Weighted clusters for a Kitaev-type model in a field on a 1/4-depleted square lattice, K = (−1, −1, −1, −1), h = 0.4

Spins 1/2 with Pauli matrices σ = (X, Y, Z) sit on an infinite square lattice with 1/4 of its sites removed. Its 2D cell has twelve sites (A1 to A8, B1 to B4), and A5(0,1) is A5 shifted by (0,1) cells. Each cell's 18 bonds form four symmetry classes:
class 1, K₁ = −1: x-bonds A1–A3, A2–A5(0,1), A4–A6(1,0), A7–A8(−1,−1) (making dimers)
class 2, K₂ = −1: y-bonds A1–A2, A3–A5; z-bonds A4–A8, A6–A7 (making dimers)
class 3, K₃ = −1: x-bonds B1–B2, B3–B4 (making dimers)
class 4, K₄ = −1: y-bonds A4–B2, A6–B3, A7–B4, A8–B1; z-bonds A1–B2, A2–B1, A3–B3, A5–B4 (making three-site paths)
H = Σ K σᵞᵢσᵞⱼ − h Σ (Xᵢ + Yᵢ + Zᵢ) counts each bond once, with h = 0.4. Here γ is the bond's own axis. Bound the ground-state energy per site, e.

Bounds are rounded outwards (lower ones down, upper ones up), and the levels in the term-by-term sum down. Gaps and percentages come from the printed numbers.

Let k₁, k₂, k₃, k₄ be the means of ⟨σᵞσᵞ⟩ over each class and m(A), m(B) those of ⟨X + Y + Z⟩ over each letter's sites. Then e = −(1/3)k₁ − (1/3)k₂ − (1/6)k₃ − (2/3)k₄ − (4/15)m(A) − (2/15)m(B). A symmetry that permutes the bonds' axes permutes X, Y and Z with them, by a rotation that includes time reversal if the permutation is odd. One bond is diagonal in Bell states, with levels 1, 1, −1, −1. X + Y + Z is ±√3. Term by term, e ≥ −(3/2) × 1 − 0.6929 = −2.1929.

Any state bounds e from above. These repeat a unit along the given cell vectors, perhaps with commuting or disjoint gates on top, so that interval arithmetic can evaluate them on the infinite lattice.
optimized unit | repeated by | e ≤
twelve unentangled spins | (1,0) (0,1) | −1.1928
twelve spins with 18 commuting gates exp(−iθSᶻSᶻ), one a bond, in local axes | (1,0) (0,1) | −1.3021
one 12-site cluster | (1,0) (0,1) | −1.2984
two 12-site clusters joined by four 4-site gates | (1,0) (0,2) | −1.3151

For Anderson's cluster bound, spread one cell's total couplings, −4 for k₁, −4 for k₂, −2 for k₃, −8 for k₄, −3.2 for m(A) and −1.6 for m(B), over the matching terms in a cluster, to make an operator W. Averaged over its symmetry copies, ⟨W⟩ = 12e in the ground state, so e ≥ λ/12 for its lowest eigenvalue λ. The weights can be tuned, and other terms added with weights that cancel over equivalent places, since neither changes that average. These are four of 20 clusters tried with tuned weights, each the best trade-off of bound and simplicity in its size range, except II, picked as a weaker contrast:
I, A1 with its three neighbours and three further sites: A1, A2, A3, B2, B1, A4, A5(0,1)
II, a class-4 bond with three of its four neighbours and two further sites: A4, B2, A8, B1, A6(1,0), A2, A7(1,0)
III, A1 with its three neighbours and five further sites: A1, A2, A3, B2, B1, B3, A4, A5(0,1), A8
IV, a class-3 bond with its four neighbours and four further sites: B1, B2, A1, A2, A4, A8, A3, A5(0,1), A6(1,0), A7(1,1)

The table has certified lower bounds on e, with the number of free weights in brackets. The gap is from a row's best bound to the best trial state's energy, relative to that energy's magnitude, 1.3151.
cluster | sites | bonds by class | equal weights | tuned weights | added one- and two-site terms | gap | seconds
I | 7 | 2+1+1+3 | −1.4091 | −1.3900 (8) | −1.3222 (113) | 0.54% | 6
II | 7 | 1+2+1+3 | −1.4361 | −1.4105 (8) | −1.3239 (95) | 0.67% | 4
III | 9 | 2+2+1+5 | −1.4093 | −1.3698 (13) | not run | 4.2% | 0.8
IV | 10 | 4+2+1+4 | −1.3601 | −1.3564 (1) | −1.3198 (7) | 0.36% | 2
On IV, tuned weights close 8.2% of the gap from −1.3601 and added one- and two-site terms 81%.

Number the sites of IV from 1 to 10. Each row's terms share its weight evenly.
for | terms | equal weight | mean in a ground state of that W | tuned weight
k₁ | 3–7, 4–8, 5–9, 6–10 | −4 | 0.493 | −4
k₂ | 3–4, 5–6 | −4 | 0.528 | −4
k₃ | 1–2 | −2 | 0.456 | −2
k₄ | 1–4, 1–6, 2–3, 2–5 | −8 | 0.483 | −8
m(A) | 3, 4, 5, 6 | −1.6 | 1.508 | −2.3
m(A) | 7, 8, 9, 10 | −1.6 | 1.627 | −0.9
m(B) | 1, 2 | −1.6 | 1.524 | −1.6
Equal weights let m(A) be 1.508 on site 3 but 1.627 on the equivalent site 7. Tuning gives these two terms the weights −0.58 and −0.23, and both means become 1.558 in a mixture of the tuned W's lowest states. With these rounded weights, interval Cholesky factorization proves W ≥ −16.2763, so e ≥ −1.3564.

That optimum still tells apart operators that the lattice makes equivalent. Added terms equalize the set below, the best of up to four tried, using one of the six further free weights.
added terms | mean beforehand | weight
X₃, X₄, X₅, X₆ | 0.526 | −1.6
X₇, X₈, X₉, X₁₀ | 0.847 | 1.6
The seven earlier weights are now −4, −4, −2, −8, −3.1, −0.1, −1.6. With this rounding, W ≥ −15.8534, so e ≥ −1.3212, a gain of 0.0352. The table's −1.3198 comes from a separate certificate, with all seven free weights tuned to seven decimals.

The best lower bound is the table's entry for IV with added one- and two-site terms, whose certificate isn't printed. So −1.3198 ≤ e ≤ −1.3151, which is 0.1223 to 0.1270 below the unentangled state's −1.1928. Diagonalizing 12 sites with periods (1,0) (0,1) gives an uncertified −1.3163.
uncertified mean | optimum of cluster IV | best trial state | difference × coefficient in e
k₁ | 0.4701 | 0.4509 | 0.0064
k₂ | 0.4660 | 0.4579 | 0.0027
k₃ | 0.4626 | 0.4618 | 0.0001
k₄ | 0.4612 | 0.4576 | 0.0024
m(A) | 1.5549 | 1.5785 | −0.0063
m(B) | 1.5637 | 1.5698 | −0.0008
The last column adds up to 0.0045, which differs from cluster IV's gap of 0.0047 owing to rounding.

Retuning cluster I, without added terms, at other values of h gives these bounds, beside some of its uncertified means:
h | e ≥ | m(A) | m(B)
0 | −0.8661 | −0.001 | 0.02
0.2 | −1.0929 | 1.38 | 1.44
0.6 | −1.7054 | 1.60 | 1.61
0.8 | −2.0297 | 1.63 | 1.64
1.2 | −2.6926 | 1.67 | 1.68
Used as a trial state at another h, the original ground state has energy e + (−(2/3)m(A) − (1/3)m(B))(h − 0.4), which can't be below that row's bound. Since e ≤ −1.3151, h = 1.2 gives (2/3)m(A) + (1/3)m(B) ≤ (−2.6926 + 1.3151)/(−0.8) ≤ 1.722 and h = 0 gives (2/3)m(A) + (1/3)m(B) ≥ (−0.8661 + 1.3151)/0.4 ≥ 1.122.